Hydrogen in a hard sphere with a field gradient

In atomic units and without spin, H = ½p² − 1/r + 0.04(2z² − x² − y²) in the continuum ball r < 4, with ψ = 0 at its wall. Enclose E, the lowest level with L_z = 2 and even parity in z. Levels are counted within that sector.

Bounds are rounded outwards (lower ones and floors down, upper ones up). Gaps come from the printed numbers.

Split off U = 0.04(2z² − x² − y²), which is at least −0.64 in the ball. The rest separates, and local energies bound its first levels:
level | orbital | at least | with U = −0.64
1 | 3d | 0.6213 | −0.0187
2 | 5g | 1.7299 | 1.0899
3 | 4d | 2.0684 | 1.4284
4 | 7i | 3.1156 | 2.4756

Try f = r²(4 − r)Y(2, 2), where Y(ℓ, m) are normalized spherical harmonics with Condon–Shortley signs.
  (2z² − x² − y²)Y(2, 2) = r²[−(4/7)Y(2, 2) + (2√3/7)Y(4, 2)], and ⟨r²⟩ = 448/55.
With ⟨½p²⟩ = 9/8 and ⟨1/r⟩ = 3/8, E ≤ 1.125 − 0.375 − 0.18618 ≤ 0.5639, and the variance is 0.5332. Temple's bound E ≥ ⟨H⟩ − variance/(ρ − ⟨H⟩) needs a floor ρ under level 2 but above ⟨H⟩, and 1.0899 is one.

To raise it, replace U by sU − 0.64(1 − s), so that every level rises with s. A floor ρ for one level then stays valid at larger s. There, each negative root of (H − ρ)v = μ(H − ρ)²v in a basis gives a floor ρ + 1/μ for one of the levels below (Lehmann). With 56 polynomials, and each s chosen beforehand from their Ritz values:
s | floor used | new floors, from level 1 | seconds, given the matrices
1 | 2.4756 for level 4 | 0.4511, 1.7421, 1.9634 | 0.007
With ρ = 1.7421 as the floor for level 2, the single function f gives E ≥ 0.56382 − 0.5332/1.178 ≥ 0.11.

Lehmann's lower bound is Temple's for the best mixture. Here it and Ritz's upper bound use polynomials in r, x, y and z that vanish at the wall, and Δ ≈ 1.29 is the distance to level 2.
degree | functions | Lehmann from 1.0899 | Lehmann from 1.7421 | Ritz | gap/Δ | seconds, given the matrices
3 | 1 | −0.5 | 0.11 | 0.57 | 0.36 | 0.005
4 | 2 | 0.431 | 0.449 | 0.468 | 0.015 | 0.005
5 | 4 | 0.436 | 0.4504 | 0.4553 | 0.0038 | 0.005
6 | 6 | 0.4501 | 0.45113 | 0.45139 | 2.0e-4 | 0.005
7 | 9 | 0.45057 | 0.451140 | 0.451217 | 6.0e-5 | 0.004
9 | 16 | 0.4511399 | 0.45114634 | 0.45114711 | 6.0e-7 | 0.004

The best function has ⟨2z² − x² − y²⟩ ≈ −4.69 (f has −4.65), and its largest weights are 0.9879 on Y(2, 2), 0.0120 on Y(4, 2), 8.2e-5 on Y(6, 2) and 3.0e-7 on Y(8, 2) (uncertified).

Scaling the applied field:
factor | steps in s | level 2's floor before | after | lower | upper
0.1 | 0 | 1.6659 | 1.6659 | 0.606025 | 0.606026
0.3 | 1 | 1.5379 | 1.7462 | 0.574159 | 0.574160
0.7 | 1 | 1.2819 | 1.7522 | 0.505936 | 0.505937
1 | 1 | 1.0899 | 1.7421 | 0.451146 | 0.451148
1.3 | 1 | 0.8979 | 1.7194 | 0.393483 | 0.393484